Conditions for an energy difference from 2-RDM bounds: 5 electrons in 6 orbitals of the phenoxy radical with its C5–H10 bond stretched to 2.80 Å

The phenoxy radical (C₆H₅O, SMILES [O]c1ccccc1, with its heavy atoms numbered from the left), with its C5–H10 bond stretched from 1.08 to 2.80 Å. Bond lengths in Å: C4–C5, C5–C6 1.40; C6–C7 1.37; C2–C7 1.45. We keep 5 electrons in 6 localized ROHF/6-31G orbitals of the doublet, and freeze the other 44. Filled in the mean field: 1 = σ(C4–C5), 2 = π(C5–C6–C7). Half filled: 3 = p(O). Empty: 4 = π*(C4–C5–C6), 5 = π*(C2–C7–C6), 6 = σ*(C4–C5).

H = Σ h_pq E_pq + ½ Σ (pq|rs)(E_pq E_rs − δ_qr E_ps), where E_pq = a_p†a_q + b_p†b_q, and a and b annihilate up and down electrons. Our bounds are for this finite model, defined by these rounded integrals, with h_pq = h_qp, (pq|rs) = (qp|rs) = (rs|pq) and all others zero. Repulsion integrals under 8 were replaced by their mean field. All energies are in millihartree.
h11 = −2395, h22 = −1605, h33 = −1203, h44 = −1423, h55 = −1074, h66 = −1205, h16 = 90, h23 = −65, h24 = 90, h25 = −45, h34 = 152, h35 = −62, h45 = −5
(11|11) = 733, (11|22) = 290, (11|33) = 189, (11|44) = 443, (11|55) = 226, (11|66) = 668, (22|22) = 398, (22|33) = 203, (22|44) = 337, (22|55) = 353, (22|66) = 287, (33|33) = 492, (33|44) = 205, (33|55) = 271, (33|66) = 189, (44|44) = 419, (44|55) = 271, (44|66) = 445, (55|55) = 426, (55|66) = 226, (66|66) = 662
(12|12) = 8, (14|14) = 23, (16|16) = 149, (23|23) = 21, (24|24) = 64, (25|25) = 72, (34|34) = 30, (35|35) = 39, (45|45) = 38, (46|46) = 31
(11|16) = −14, (11|23) = 46, (11|24) = −75, (11|25) = 17, (11|34) = −62, (22|16) = −38, (22|24) = 41, (22|25) = 31, (22|34) = −25, (22|35) = 43, (22|45) = 58, (33|23) = −26, (33|25) = −20, (33|34) = 59, (33|35) = −64, (33|45) = −30, (44|16) = −44, (44|23) = 34, (44|24) = −33, (44|25) = 40, (44|34) = −51, (44|35) = 10, (44|45) = 25, (55|23) = −35, (55|24) = 43, (55|25) = −36, (55|34) = 11, (55|35) = 43, (55|45) = 21, (66|23) = 45, (66|24) = −72, (66|25) = 20, (66|34) = −60, (66|45) = −8
(12|14) = −11, (12|46) = 14, (13|14) = −8, (13|46) = 11, (14|26) = 9, (14|46) = −15, (16|23) = −11, (16|24) = 25, (16|25) = −8, (16|34) = 26, (16|45) = −24, (23|24) = −15, (23|25) = 24, (23|34) = −16, (24|25) = 22, (24|34) = 20, (24|35) = 11, (24|45) = 26, (25|34) = −9, (25|35) = −16, (25|45) = 28, (26|46) = −10, (34|35) = −15, (34|45) = −12, (35|45) = 18

Let Δ be the energy of the lowest singlet with 4 electrons less that of the lowest doublet with 5, which is an ionization energy within these orbitals. The difference of two lower bounds only estimates Δ. A rigorous window takes each lower bound against the other state's upper bound, so its width is the sum of the two gaps. Which conditions narrow it? The variational 2-RDM (two-electron reduced density matrix) lower bound, or bootstrap, is a semidefinite program. Its unknowns are the one- and two-body moments (expectation values), and it minimizes ⟨H⟩ under conditions that the true state meets. The moments that it finds, the minimizer, need not be those of any state. They can be taken real, and averaged over spin rotations and the changes of orbitals' signs that leave H unchanged. For an open shell, averaging over rotations makes the program smaller but the bound weaker. We start with the sum rules ⟨N⟩ = 5, ⟨E_pq N⟩ = 5⟨E_pq⟩ and ⟨S²⟩ = ¾ for the doublet, or ⟨N⟩ = 4, ⟨E_pq N⟩ = 4⟨E_pq⟩ and ⟨S²⟩ = 0 for the singlet, and with ⟨O†O⟩ ≥ 0 for every O that removes two electrons (the P condition), adds two (Q) or moves one (G). At each step we try further conditions, going on to larger ones, up to a limit, if none gains much. We shortlist them by their results, and from that list keep for both states the cheapest that narrows the window at least two thirds as much as the best. Where a cost differs between the states we give the larger.

For orbital 1, say, α1 = a1†a1, β1 = b1†b1, α1′ = 1 − α1, n1 = E11, m1 = 2 − n1, q1 = n1 − 1, S1 is its spin, and z1 and s1 project on zero and single occupation. Numbers are computed in floating point unless they are called proved. Proved bounds are rounded outwards. Unproved energies and gains can be off by 1 in their last digit, as we round them so that they add up. Working uses the printed numbers, an expectation value given without working uses the unrounded moments, and a 0 may be a small number rounded.

The upper bounds come from trial states. Their main configurations are given as the number of electrons in each orbital, with their weights rounded down.
With 5 electrons, the lowest doublet eigenvector is at −6191.218, with 221000 97.6%, 201020 0.56%, 201200 0.41%, 021002 0.39%, 211100 0.28%, 202010 0.10%.
With 4 electrons, the lowest singlet eigenvector is at −5777.335, with 220000 70.2%, 211000 26.5%, 201010 0.96%, 200020 0.72%, 210010 0.39%, 020002 0.28%.
They put Δ at 413.883.

Step 1. P, Q and G leave gaps of 3.819 and 0.779. So the difference of the two lower bounds has an error of +3.040, and the window on Δ has width 4.598.

We look at the doublet. We show a few of the moments, rounded, in units of 10⁻⁴. We mostly pick ones that differ a lot from the trial state's, or that a test below depends on.
moment | meaning | trial state | minimizer
m2 | holes in π(C5–C6–C7) | 314 | 428
z1 | σ(C4–C5) empty | 42 | 55
m1n4 | holes in σ(C4–C5) times electrons in π*(C4–C5–C6) | 18 | 120
m1n6 | holes in σ(C4–C5) times electrons in σ*(C4–C5) | 172 | 197
S1·S3 | spin correlation of σ(C4–C5) and p(O) | 0 | 19
S3·S4 | spin correlation of p(O) and π*(C4–C5–C6) | −11 | −66
E42 | an electron from π(C5–C6–C7) to π*(C4–C5–C6) | −67 | −72
Against the trial state, the minimizer changes the terms of H that move no electrons by +5.76. Among the others, it saves most on moving an electron from π(C5–C6–C7) to π*(C4–C5–C6) (−1.17), then a pair from π(C5–C6–C7) to π*(C4–C5–C6) (−1.10), then two electrons from π(C5–C6–C7) and p(O) to π*(C4–C5–C6) and π*(C2–C7–C6) (−1.01).

To find the numbered tests, we scan thousands of simple inequalities at the minimizer, and pick a few that it breaks, favouring short ones with a large estimated gain.

(1) X = α4 + α6 − α1′ takes integer values, so X(X − 1) ≥ 0.
⟨½X(X − 1)⟩ = ⟨α1′ − α1′α4 − α1′α6 + α4α6⟩ = 58 − 28 − 51 + 8 = −13, which is impossible. The trial state gives 0.2.

(2) W = S1·S6 − S1·S3 vanishes unless σ(C4–C5) has an unpaired electron. If only orbital 6 has one too, W ≥ −¾, and if only 3 has, W ≥ −¼. If both have, W is 0 in the quartet and ±½√3 in the doublets. So, rounding down, W ≥ −⅞ s1.
⟨⅞ s1 + S1·S6 − S1·S3⟩ = ⅞(7) + (−6) − 19 ≈ −18.9, which is impossible. The trial state gives 3.2.

We look at the singlet. The unit is now 10⁻⁵.
moment | meaning | trial state | minimizer
m1m2 | holes in σ(C4–C5) times holes in π(C5–C6–C7) | 410 | 872
m1n4 | holes in σ(C4–C5) times electrons in π*(C4–C5–C6) | 138 | 459
m1n6 | holes in σ(C4–C5) times electrons in σ*(C4–C5) | 1719 | 1825
E42² | a pair from π(C5–C6–C7) to π*(C4–C5–C6) | −5148 | −6466
E41E62 | electrons from σ(C4–C5) to π*(C4–C5–C6) and from π(C5–C6–C7) to σ*(C4–C5) | −466 | −2614
Against the trial state, the minimizer changes the terms of H that move no electrons by +1.07. Among the others, it saves most on moving a pair from π(C5–C6–C7) to π*(C4–C5–C6) (−0.84), then two electrons from σ(C4–C5) and π(C5–C6–C7) to π*(C4–C5–C6) and σ*(C4–C5) (−0.35).

(3) X = β2′ + α6 − α1′ takes integer values, so X(X − 1) ≥ 0.
⟨½X(X − 1)⟩ = ⟨α1′ − α1′β2′ − α1′α6 + β2′α6⟩ = 551 − 228 − 487 + 121 = −43, which is impossible. The trial state gives 29.8. Mixing in 43/72.8 ≈ 59% of the trial state would repair it, so alone it can close at most that much of the gap.

Erdahl's T1 condition is ⟨O†O + OO†⟩ ≥ 0 for any sum O of products of three annihilators. The three-body terms cancel. T2 is like T1, but for products of a creator followed by two annihilators. T2′ extends T2 by letting each of its two squares add its own single annihilators, on any of the same orbitals, to O. Braces limit O to some orbitals. Three sets in braces give the orbitals for each of O's three factors. Doublet or quartet limits O to that spin. We can ask that a few orbitals have a positive reduced density matrix, with only the electron numbers and spins that the other orbitals can complete. Its higher moments are new unknowns, shared with any other condition on those orbitals.
A condition's cost is its number of Lagrange multipliers: one for an equation or inequality, and r(r + 1)/2 for each spin block with r rows, which makes 2034 for P, Q and G. Its gain is the rise in the bound when we add it and solve again.
To search for good orbitals for a type of condition, we estimate the gains of many choices for one state, solve with up to three of the most promising, and list the best for that state. Other candidates may just take the orbitals of a numbered test. In all we solve with 15 conditions, and list 9.
condition | cost | doublet's gain | singlet's gain | error | width
(3) alone | 1 | 0.014 | 0.048 | +3.074 | 4.536
(1) for every choice of orbitals | 20 | 0.256 | 0.000 | +2.784 | 4.342
T2 on {2,3,4}†{1,6}{1,6} | 84 | 0.184 | 0.118 | +2.974 | 4.296
density matrix of {1,3,6} | 104 | 0.100 | 0.034 | +2.974 | 4.464
density matrix of {1,4,6} | 104 | 0.684 | 0.114 | +2.470 | 3.800
doublet T1 on {2,3}{2,3,4}{2,4,5} | 136 | 0.852 | 0.011 | +2.199 | 3.735
T1 on {2,3,4,5} | 220 | 1.326 | 0.156 | +1.870 | 3.116
density matrices of {1,3,6}, {2,3,4} and {2,3,5} | 312 | 1.628 | 0.117 | +1.529 | 2.853
T2′ on {2,4}†{2,4}{3,5} | 336 | 0.301 | 0.017 | +2.756 | 4.280
We keep T1 on {2,3,4,5}, and the gaps become 2.493 and 0.623.

Step 2. The doublet has the larger gap. The unit is now 10⁻⁴.
moment | meaning | trial state | minimizer
m1n4 | holes in σ(C4–C5) times electrons in π*(C4–C5–C6) | 18 | 90
m1n6 | holes in σ(C4–C5) times electrons in σ*(C4–C5) | 172 | 200
S1·S3 | spin correlation of σ(C4–C5) and p(O) | 0 | 19
S3·S6 | spin correlation of p(O) and σ*(C4–C5) | 0 | 20
E41E62 | electrons from σ(C4–C5) to π*(C4–C5–C6) and from π(C5–C6–C7) to σ*(C4–C5) | −25 | −407

The negative eigenvalues of the whole T1 matrix, over spin orbitals, add up to −285 in those units, with most weight on products of the orbitals 146 (27%), 136 (19%), 124 (12%) and 126 (8%). Those of T2 add up to −1752, led by 2†23 (5%), 4†24 (5%), 2†24 (4%) and 4†25 (4%).

(4) This tests the amplitude for moving two electrons from σ(C4–C5) and π*(C4–C5–C6) to π(C5–C6–C7) and σ*(C4–C5) with the T1 operators u = a1b4a6 and v = a2a6b6, writing (u,v) for ⟨u†v + vu†⟩.
(u,u) = ⟨α1β4α6 + α1′β4′α6′⟩ = ⟨α1′ − α1′β4 − α1′α6 + β4α6⟩ = 55 − 25 − 52 + 15 = −7, which is already impossible
(v,v) = ⟨α2α6β6 + α2′α6′β6′⟩ = ⟨α2′ − α2′α6 − α2′β6 + α6β6⟩ = 170 − 14 − 18 + 46 = 184
(u,v) = ⟨−a2†b6†b4a1⟩ = 27
For O = 6u − v, (O,O) = 36(−7) + 184 − 12(27) = −392, which is impossible. The trial state gives 117.

(5) The spin of p(O) can couple to σ*(C4–C5) only while that holds one electron, and S3·S6 is −¾ in a singlet and ¼ in a triplet. So S3·S6 ≤ ¼ s6.
⟨¼ s6 − S3·S6⟩ = ¼(12) − 20 = −17, which is impossible. The trial state gives 3.1. So alone it can close at most 17/20.1 ≈ 85% of the gap.

We solve with 9 conditions, and list 6.
condition | cost | doublet's gain | singlet's gain | error | width
(5) alone | 1 | 0.050 | 0.000 | +1.820 | 3.066
density matrix of {3,6} | 15 | 0.050 | 0.000 | +1.820 | 3.066
T1 on {6}{1,2}{4,6} | 24 | 0.278 | 0.000 | +1.592 | 2.838
T1 on {6}{1,4,6}{1,2,3,4} | 151 | 1.000 | 0.163 | +1.033 | 1.953
doublet T1 on {1}{1,2,4,6}{2,3,4,6} | 190 | 0.967 | 0.174 | +1.077 | 1.975
T2 on {1,2,3,4,5,6}†{1}{4,6} | 378 | 0.638 | 0.106 | +1.338 | 2.372
We keep T1 on {6}{1,4,6}{1,2,3,4}, and the gaps become 1.493 and 0.460.

Step 3. The doublet has the larger gap. The unit is now 10⁻⁵.
moment | meaning | trial state | minimizer
z1 | σ(C4–C5) empty | 420 | 483
m1m2 | holes in σ(C4–C5) times holes in π(C5–C6–C7) | 111 | 785
m1n5 | holes in σ(C4–C5) times electrons in π*(C2–C7–C6) | 26 | 674
q3n6 | excess electrons in p(O) times electrons in σ*(C4–C5) | −28 | −566
E41E62 | electrons from σ(C4–C5) to π*(C4–C5–C6) and from π(C5–C6–C7) to σ*(C4–C5) | −255 | −2401

(6) This tests the amplitude for moving an electron from p(O) to π*(C2–C7–C6) with the T1 operators u = a1b3a6 and v = a1b5a6.
(u,u) = ⟨α1β3α6 + α1′β3′α6′⟩ = ⟨α1′ − α1′β3 − α1′α6 + β3α6⟩ = 543 − 131 − 493 + 100 = 19
(v,v) = ⟨α1β5α6 + α1′β5′α6′⟩ = ⟨α1′ − α1′β5 − α1′α6 + β5α6⟩ = 543 − 173 − 493 + 130 = 7
(u,v) = ⟨−b5†b3α1′ + b5†b3α6⟩ = −(−29) + 36 = 65
For O = u − v, (O,O) = 19 + 7 − 2(65) = −104, which is impossible. The trial state gives 40.

(7) X = α1′ + α5 + β6 − β1′ − α6 takes integer values, so X(X − 1) ≥ 0.
⟨½X(X − 1)⟩ = ⟨β1′ + α6 − α1′β1′ + α1′α5 − β1′α5 − α1′α6 + β1′α6 + α1′β6 − β1′β6 − α5α6 + α5β6 − α6β6⟩ = 543 + 497 − 483 + 164 − 173 − 493 + 435 + 435 − 493 − 169 + 130 − 407 = −14, which is impossible. The trial state gives 24.9. So alone it can close at most 14/38.9 ≈ 36% of the gap.

We solve with 29 conditions, and list 11. From a long list like this one we also drop some at random, but never the best of all for that state.
condition | cost | doublet's gain | singlet's gain | error | width
(7) alone | 1 | 0.009 | 0.000 | +1.024 | 1.944
T1 on {1}{6}{3,5} | 13 | 0.032 | 0.000 | +1.001 | 1.921
density matrix of {1,5,6} | 104 | 0.053 | 0.009 | +0.989 | 1.891
doublet T1 on {1}{2,4,6}{1,3,4,5,6} | 276 | 0.140 | 0.069 | +0.962 | 1.744
T2′ on {2,3,4} | 606 | 0.071 | 0.002 | +0.964 | 1.880
quartet T2 on {2,3,4,5}†{1,3,4,5}{2,3,4,5} | 820 | 0.210 | 0.028 | +0.851 | 1.715
doublet T1 on {1,6}{1,2,4,5,6}{1,3,4,5,6} | 1081 | 0.279 | 0.125 | +0.879 | 1.549
density matrices of {1,2,4,6} and {2,3,4,5} | 1692 | 1.023 | 0.364 | +0.374 | 0.566
T2 on {1,3,4,5,6}†{1,6}{2,4,6} | 1865 | 0.283 | 0.182 | +0.932 | 1.488
T2′ on {2,3,4,5}†{2,3,4}{2,3,4,5} | 2646 | 0.436 | 0.053 | +0.650 | 1.464
all of T1 | 2695 | 0.496 | 0.192 | +0.729 | 1.265
We keep the density matrices of {1,2,4,6} and {2,3,4,5}, and the gaps become 0.470 and 0.096.

Step 4. The doublet has the larger gap.
moment | meaning | trial state | minimizer
m1q3 | holes in σ(C4–C5) times excess electrons in p(O) | −22 | −466
m2n6 | holes in π(C5–C6–C7) times electrons in σ*(C4–C5) | 110 | 205
n5n6 | electrons in π*(C2–C7–C6) times electrons in σ*(C4–C5) | 24 | 450
q3n6 | excess electrons in p(O) times electrons in σ*(C4–C5) | −28 | −470
E61E43 | electrons from σ(C4–C5) to σ*(C4–C5) and from p(O) to π*(C4–C5–C6) | −2661 | −3586

(8) X = α2′ + α6 − α5 takes integer values, so X(X − 1) ≥ 0.
⟨½X(X − 1)⟩ = ⟨α5 − α2′α5 + α2′α6 − α5α6⟩ = 794 − 757 + 46 − 128 = −45, which is impossible. The trial state gives 51. So alone it can close at most 45/96 ≈ 47% of the gap.

(9) This tests the amplitude for moving two electrons from σ(C4–C5) and σ*(C4–C5) to p(O) and π*(C2–C7–C6) with the T1 operators u = a1a2a6, v = a2a3a4 and w = a2a3a5.
(u,u) = ⟨α1α2α6 + α1′α2′α6′⟩ = ⟨α6 + α1′α2′ − α1′α6 − α2′α6⟩ = 487 + 37 − 477 − 46 = 1
(v,v) = ⟨α2α3α4 + α2′α3′α4′⟩ = ⟨α2′ − α2′α3 − α2′α4 + α3α4⟩ = 1585 − 896 − 636 + 316 = 369
(w,w) = ⟨α2α3α5 + α2′α3′α5′⟩ = ⟨α2′ − α2′α3 − α2′α5 + α3α5⟩ = 1585 − 896 − 757 + 371 = 303
(u,v) = ⟨−a3†a4†a6a1⟩ = 38
(u,w) = ⟨−a3†a5†a6a1⟩ = 50
(v,w) = ⟨−a5†a4α2′ + a5†a4α3⟩ = −255 + 133 = −122
For O = 6u − v − w, (O,O) = 36(1) + 369 + 303 − 12(38) − 12(50) + 2(−122) = −592, which is impossible. The trial state gives 432. So alone it can close at most 592/1024 ≈ 58% of the gap.

We solve with 20 conditions, and list 10.
condition | cost | doublet's gain | singlet's gain | error | width
(8) alone | 1 | 0.003 | 0.000 | +0.371 | 0.563
(9) alone | 1 | 0.007 | 0.000 | +0.367 | 0.559
(9) with any coefficients | 6 | 0.009 | 0.000 | +0.365 | 0.557
(8) for every choice of orbitals | 60 | 0.004 | 0.000 | +0.370 | 0.562
T2 on {1,3,4,5,6}†{1}{3,4,6} | 585 | 0.021 | 0.000 | +0.353 | 0.545
T1 on {1,2}{1,4,5}{1,3,4,5,6} | 808 | 0.033 | 0.000 | +0.341 | 0.533
quartet T2 on {1,2,3,4,6} | 1275 | 0.037 | 0.021 | +0.358 | 0.508
all of T1 | 2695 | 0.072 | 0.018 | +0.320 | 0.476
quartet T2 on {1,2,3,4,6}†{1,3,4,5,6}{2,3,4,5,6} | 2850 | 0.053 | 0.044 | +0.365 | 0.469
T2′ on {1,3,4,6} | 2928 | 0.039 | 0.007 | +0.342 | 0.520
We keep all of T1, and the gaps become 0.398 and 0.078.

For comparison, P, Q and G would leave 0.997 and 0.268 with all of T1 at a cost of 2695, or 0.085 and 0.005 with all of T2′ at a cost of 30201.

For the member of the multiplet with Sz = S, which S₊ annihilates, instead of the average over rotations, P, Q and G alone would cost 5772 and leave an energy gap of 1.652 for the doublet.

For the conditions that we kept, the Lagrange multipliers write H as a constant plus terms with nonnegative expectation values (a sum-of-squares certificate, too long to print). Rounding them and the trial states, checking in exact arithmetic and rounding the result outwards proves −6191.617 ≤ E(doublet) ≤ −6191.218 and −5777.414 ≤ E(singlet) ≤ −5777.334.
So 413.804 ≤ Δ ≤ 414.283.